Ground-state phase diagram of the Ising model on the rock-salt lattice

The infinite rock-salt lattice consists of the integer points (x, y, z), of type A where x + y + z is even and B where it is odd, with metric R² = x² + y² + z². Each site has a spin σ = ±1, and H = Σ J σᵢσⱼ + Σ Y σᵢσⱼσₖσₗ, counting each pair once, with couplings labelled by symmetry class. Y acts on every image of the square (0,0,0), (1,0,0), (0,1,0), (1,1,0) (3 per site).

class | R² | example | pairs per site
1 | 1 | (0,0,0) to (1,0,0), A–B | 3
2 | 2 | (0,0,0) to (1,1,0), A–A | 3

Bound the ground-state energy per site, E₀, for all real J₁, J₂ and Y.

With spatial averages C = ⟨σᵢσⱼ⟩ and U = ⟨σᵢσⱼσₖσₗ⟩, the energy per site is E = 3J₁C₁ + 3J₂C₂ + 3YU. An inequality that holds in every state of a small cluster can be averaged over all the cluster's symmetry images. That makes it a linear constraint on these moments in any configuration, periodic or not. Below, a, b, c, … are the values on a cluster's sites, in order, and brackets give the classes of their pairs.

On the right triangle a (0,0,0), b (1,0,0), c (1,1,0) [ab, bc in class 1; ac in 2], ⟨(a−b+c)²⟩ = 3 − 4C₁ + 2C₂ ≥ 1, as the sum is odd, so L₁ = 1 − 2C₁ + C₂ ≥ 0.
On the equilateral triangle a (0,0,0), b (1,1,0), c (1,0,1) [all pairs in class 2], (a+b+c)² ≥ 1 gives L₂ = 1 + 3C₂ ≥ 0.
On the sites of L₁, (a+b+c)² ≥ 1 gives L₃ = 1 + 2C₁ + C₂ ≥ 0.
On the square a (0,0,0), b (1,0,0), c (0,1,0), d (1,1,0), add these lines, whose means follow the arrows:
  −(ab + ac + bd + cd) → −4C₁
  2abcd → 2U
Over 2⁴ states the least sum is −2, so L₄ = 1 − 2C₁ + U ≥ 0.
On the sites of L₄, add:
  ab + ac + bd + cd → 4C₁
  2abcd → 2U
Over 2⁴ states the least sum is −2, so L₅ = 1 + 2C₁ + U ≥ 0.
On a (0,0,0), b (1,0,0), c (0,1,0), d (1,1,0), e (1,0,1), f (0,1,1), add:
  −(ab + ac + bd + be + cd + cf) → −6C₁
  ad + ae + af + de + df + ef → 6C₂
  abcd → U
Over 2⁶ states the least sum is −3, so L₆ = 3 − 6C₁ + 6C₂ + U ≥ 0.
On the sites of L₆, add:
  ab + ac + bd + be + cd + cf → 6C₁
  ad + ae + af + de + df + ef → 6C₂
  abcd → U
Over 2⁶ states the least sum is −3, so L₇ = 3 + 6C₁ + 6C₂ + U ≥ 0.
On the cube a (0,0,0), b (1,0,0), c (0,1,0), d (1,1,0), e (0,0,1), f (1,0,1), g (0,1,1), k (1,1,1), add:
  −(ab + ac + ae + bd + bf + cd + cg + dk + ef + eg + fk + gk) → −12C₁
  2(ad + af + ag + df + dg + fg) → 12C₂
  abcd + abef + aceg + bdfk + cdgk + efgk → 6U
Over 2⁸ states the least sum is −6, so L₈ = 1 − 2C₁ + 2C₂ + U ≥ 0.
On the sites of L₈, add:
  ab + ac + ae + bd + bf + cd + cg + dk + ef + eg + fk + gk → 12C₁
  2(ad + af + ag + df + dg + fg) → 12C₂
  abcd + abef + aceg + bdfk + cdgk + efgk → 6U
Over 2⁸ states the least sum is −6, so L₉ = 1 + 2C₁ + 2C₂ + U ≥ 0.
On the sites of L₈, add:
  −(ab + ac + ae + bd + bf + cd + cg + dk + ef + eg + fk + gk) → −12C₁
  −2(ad + af + ag + df + dg + fg) → −12C₂
  3(abcd + abef + aceg + bdfk + cdgk + efgk) → 18U
Over 2⁸ states the least sum is −18, so L₁₀ = 3 − 2C₁ − 2C₂ + 3U ≥ 0.
On the sites of L₈, add:
  ab + ac + ae + bd + bf + cd + cg + dk + ef + eg + fk + gk → 12C₁
  −2(ad + af + ag + df + dg + fg) → −12C₂
  3(abcd + abef + aceg + bdfk + cdgk + efgk) → 18U
Over 2⁸ states the least sum is −18, so L₁₁ = 3 + 2C₁ − 2C₂ + 3U ≥ 0.

These, with the obvious 1 − C₂ ≥ 0 and 1 − U ≥ 0, enclose a polytope with 13 vertices. As E is linear, its least value at a vertex bounds E₀ from below.

vertex | k with Lₖ = 0 | C₁ | C₂ | U | E
I | 1, 4 | 1 | 1 | 1 | 3J₁ + 3J₂ + 3Y
II | 3, 5 | −1 | 1 | 1 | 3J₂ + 3Y − 3J₁
III | 1, 2, 6 | 1/3 | −1/3 | 1 | J₁ − J₂ + 3Y
IV | 10, 11 | 0 | 1 | −1/3 | 3J₂ − Y
V | 4, 5, 8, 9, 10, 11 | 0 | 0 | −1 | −3Y
VI | 2, 8, 9 | 0 | −1/3 | −1/3 | −J₂ − Y
VII | 2, 3, 7 | −1/3 | −1/3 | 1 | 3Y − J₁ − J₂
VIII | 4, 10 | 1/2 | 1 | 0 | (3J₁ + 6J₂)/2
IX | 1, 4, 6, 8 | 1/2 | 0 | 0 | 3J₁/2
X | 2, 6, 8 | 1/6 | −1/3 | 0 | (J₁ − 2J₂)/2
XI | 2, 7, 9 | −1/6 | −1/3 | 0 | (−J₁ − 2J₂)/2
XII | 5, 11 | −1/2 | 1 | 0 | (6J₂ − 3J₁)/2
XIII | 3, 5, 7, 9 | −1/2 | 0 | 0 | −3J₁/2

Periodic structures realize these:
I: σ = +1 everywhere.
II: σ = +1 on type A and σ = −1 on type B.
III: σ = −1 only where y ≡ 0 mod 2 (4-site cell).
IV: σ = +1 only at (0,0,1), with periods (1,0,1), (1,0,−1), (0,2,0) (4-site cell).
V: σ = −1 only where x + y − z ≡ 0, 3 mod 4 (4-site cell).
VI: σ = −1 only at (0,0,0), with periods (1,0,1), (1,0,−1), (0,2,0) (4-site cell).
VII: σ = −1 only where x + z ≡ 0 mod 2 (4-site cell).
VIII: σ = +1 only at (1,0,0), with periods (2,0,0), (0,2,0), (0,0,2) (8-site cell).
IX: σ = +1 only at (0,0,0), with periods (2,0,0), (0,2,0), (0,0,2) (8-site cell).
X: σ = −1 only at (0,0,0), (1,0,0), (1,1,0), with periods (2,0,0), (0,2,0), (0,0,2) (8-site cell).
XI: σ = +1 only at (0,0,0), (1,1,0), (0,0,1), with periods (2,0,0), (0,2,0), (0,0,2) (8-site cell).
XII: σ = +1 only at (1,0,0), (0,1,0), (0,0,1), with periods (2,0,0), (0,2,0), (0,0,2) (8-site cell).
XIII: σ = +1 only at (0,0,0), (1,1,0), (1,0,1), with periods (2,0,0), (0,2,0), (0,0,2) (8-site cell).

As all 13 are realized, the bound is always exact. A realized vertex is a ground state wherever no adjacent vertex (in brackets) is lower, for example:
VII: 2J₂ ≥ J₁ (II), J₁ ≥ 0 (III), J₁ ≥ 6Y (XI), 2J₂ ≥ J₁ + 6Y (XIII).
VIII: J₁ + 2Y ≥ 0 (I), 3J₁ + 2Y ≤ 0 (IV), J₁ + 2J₂ + 2Y ≤ 0 (V).
IX: J₁ + 2J₂ + 2Y ≥ 0 (I), 6Y ≥ J₁ + 2J₂ (III), J₁ + 2Y ≤ 0 (V), J₁ + J₂ ≤ 0 (X).
X: J₁ + 6Y ≥ 0 (III), J₁ + 2Y ≤ 0 (VI), J₁ + J₂ ≥ 0 (IX).
XI: J₁ ≥ 2Y (VI), 6Y ≥ J₁ (VII), J₂ ≥ J₁ (XIII).
XII: 2Y ≥ J₁ (II), 3J₁ ≥ 2Y (IV), J₁ ≥ 2J₂ + 2Y (V).
XIII: 2J₂ + 2Y ≥ J₁ (II), J₁ ≥ 2Y (V), J₁ + 6Y ≥ 2J₂ (VII), J₁ ≥ J₂ (XI).

The last table starts from the box in which each moment has its own range, and admits the Lₖ by cluster size. It counts the region's vertices and those that a structure realizes. The searches whose results were kept took 1 s.

inequalities | vertices | realized | relative volume
none | 8 | 2 | 3.88
up to 3 sites | 8 | 4 | 1.72
up to 4 sites | 8 | 4 | 1.10
up to 6 sites | 8 | 6 | 1.08
up to 8 sites | 13 | 13 | 1.00